Bounds on the spin states of an octahedral d⁶ complex

The cluster has seven orbitals and 10 electrons, with model parameters in eV:
- ion A: orbitals xz, yz, xy, z² and x²−y² at ε = −12.2, with z² and x²−y² raised by 2; U = 4, J = 0.8
- ligand L: orbitals z² and x²−y² at ε = 0; no interaction
Each atom has Σ εᵢnᵢ + U Σ nᵢ↑nᵢ↓, plus Kanamori's (U − 5J/2)nᵢnⱼ − 2J Sᵢ·Sⱼ + J(c†ᵢ↑c†ᵢ↓cⱼ↓cⱼ↑ + h.c.) for each pair of its orbitals. The hopping −t Σσ (c†ᵢσ cⱼσ + h.c.) has t = 2.55 for A(z²)–L(z²) and A(x²−y²)–L(x²−y²). Ligand orbitals are named after the d orbitals whose symmetry they share.

E(S) is this finite model's lowest energy with total spin S, measured from −39.6 eV, the rounded minimum without hopping. Which spin is lowest, and how much of the Hilbert space does a proof need?

Bounds are rounded outwards (lower ones down, upper ones up, after a tiny safety margin that can shift even round values). Unless stated otherwise, differences and percentages come from the printed numbers.

Write n(s) for an atom with n electrons and spin s. The atomic multiplets used below are
- A: 6(2) at −39.6; 6(1) at −37.853; 6(0) at −37.792; 7(3/2) at −36.6 and −34.6; 7(1/2) at −35.724, −34.2 and −33.161; 8(1) at −32 and −30; 8(0) at −30.4 and −29.498; 9(1/2) at −23.8
- L: 0 for any filling

Sort the states of spin S into classes by the multiplet on each atom. If a state's parts have lengths xₖ, then ⟨H⟩ ≥ Σ fₖxₖ² − 2Σ τₖₗxₖxₗ, where fₖ is class k's atomic energy and τₖₗ, for l < k, is the norm of the hopping between two classes. So this comparison matrix's lowest eigenvalue bounds E(S) from below. H also conserves the parity of the electron count in each of {A(z²), L(z²)}, {A(x²−y²), L(x²−y²)}, A(xz), A(yz) and A(xy), so each parity sector can have its own matrix, and E(S) is at least the least of their bounds. Numerically a lowest state lies in (even, even, even, even, even) for S = 0, (odd, even, even, odd, even) for S = 1 and (odd, odd, odd, even, odd) for S = 2. There the matrix has 17 classes for S = 0, 12 classes for S = 1 and three classes for S = 2, of which the table lists the main ones.

class | A L | f | τ to earlier rows, S = 0 | τ to earlier rows, S = 1 | τ to earlier rows, S = 2 | x² at the bound, S = 0 | true weight
1 | 6(2) 4(0) | 0 | no such state | no such state | – | – | –
2 | 6(1) 4(0) | 1.747 | no such state | – | no such state | – | –
3 | 6(0) 4(0) | 1.808 | – | no such state | no such state | 0.330 | 0.341
4 | 7(3/2) 3(1/2) | 3 | no such state | 2.87 to 2 | no such state | – | –
5 | 7(1/2) 3(1/2) | 3.876 | 4.98 to 3 | no such state | no such state | 0.467 | 0.470
6 | 7(3/2) 3(1/2) | 5 | no such state | no such state | 3.61 to 1 | – | –
7 | 7(1/2) 3(1/2) | 5.4 | no such state | 2.69 to 2 | no such state | – | –
8 | 7(1/2) 3(1/2) | 6.439 | no such state | 1.84 to 2 | no such state | – | –
9 | 8(1) 2(1) | 7.6 | 4.30 to 5 | no such state | no such state | 0.095 | 0.095
10 | 8(0) 2(0) | 9.2 | 3.51 to 5 | no such state | no such state | 0.049 | 0.049
11 | 8(1) 2(0) | 9.6 | no such state | 3.61 to 4, 2.55 to 7, 2.08 to 8 | no such state | – | –
12 | 8(1) 2(1) | 9.6 | no such state | 1.47 to 4, 2.75 to 7, 1.70 to 8 | no such state | – | –
13 | 8(0) 2(0) | 10.102 | 2.61 to 5 | no such state | no such state | 0.023 | 0.021
14 | 9(1/2) 1(1/2) | 15.8 | 4.42 to 9, 3.61 to 10, 2.40 to 13 | no such state | no such state | 0.018 | 0.018
the rest | … | … | … | … | … | 0.018 | 0.006

With their entries unrounded, the whole matrices' lowest eigenvalues are at least −4.130, −3.055 and −2.111. Next, keep all states below a cut in f. Alone they give an upper bound. Keeping their coupling to the rest, whose own block is replaced by floors from its comparison matrix, gives a lower bound. For S = 0 the cuts keep 0, 1, 42, 132 and 186 of 196 states. The last row is a verified diagonalization, and the others took 0.5 s in all.

method | E(0) | E(1) | E(2)
classes by charge alone | ≥ −4.317 | ≥ −3.398 | ≥ −2.835
classes by multiplet | ≥ −4.130 | ≥ −3.055 | ≥ −2.111
classes by multiplet and parity | ≥ −4.130 | ≥ −3.055 | ≥ −2.111
cut at 1 eV | ≥ −4.130 | ≥ −3.055 | [−2.111, 0.001]
cut at 3 eV | [−4.130, 1.809] | [−3.055, 1.747] | [−2.111, 0.001]
cut at 6 eV | [−4.130, −2.245] | [−3.019, −1.269] | [−2.111, −1.888]
cut at 10 eV | [−4.130, −3.490] | [−2.531, −2.363] | [−2.111, −1.888]
cut at 16 eV | [−4.049, −4.028] | [−2.531, −2.452] | [−2.111, −2.110]
all states | [−4.0484, −4.0483] | [−2.5307, −2.5306] | [−2.1106, −2.1105]

For S = 0 the multiplet bound in the sector shown misses the last row's upper end by 0.0817 eV, or 2.0% of |E(0)|, which measures the gain from hopping. Making the true state's couplings between classes all negative accounts for 26% of the unrounded slack; that part is interference around loops of classes. The ground state is a singlet, and the triplet is 1517.6 to 1517.8 meV higher. Given its upper bound, the rows down to classes by charge alone already exclude the other spins shown.

With every hopping scaled, the bound by multiplet and parity and a numerical eigenvector give these brackets.

factor | E(0) | E(1) | E(2) | width/|E(0)|
0.25 | [1.1553, 1.1572] | [1.249, 1.261] | [−0.15968, −0.15967] | –
0.5 | [−0.295, −0.279] | [0.123, 0.222] | [−0.60859, −0.60858] | 5.7%
1.5 | [−8.536, −8.357] | [−6.830, −5.729] | [−4.06545, −4.06544] | 2.1%
2 | [−13.216, −12.931] | [−10.858, −9.150] | [−6.24499, −6.24498] | 2.2%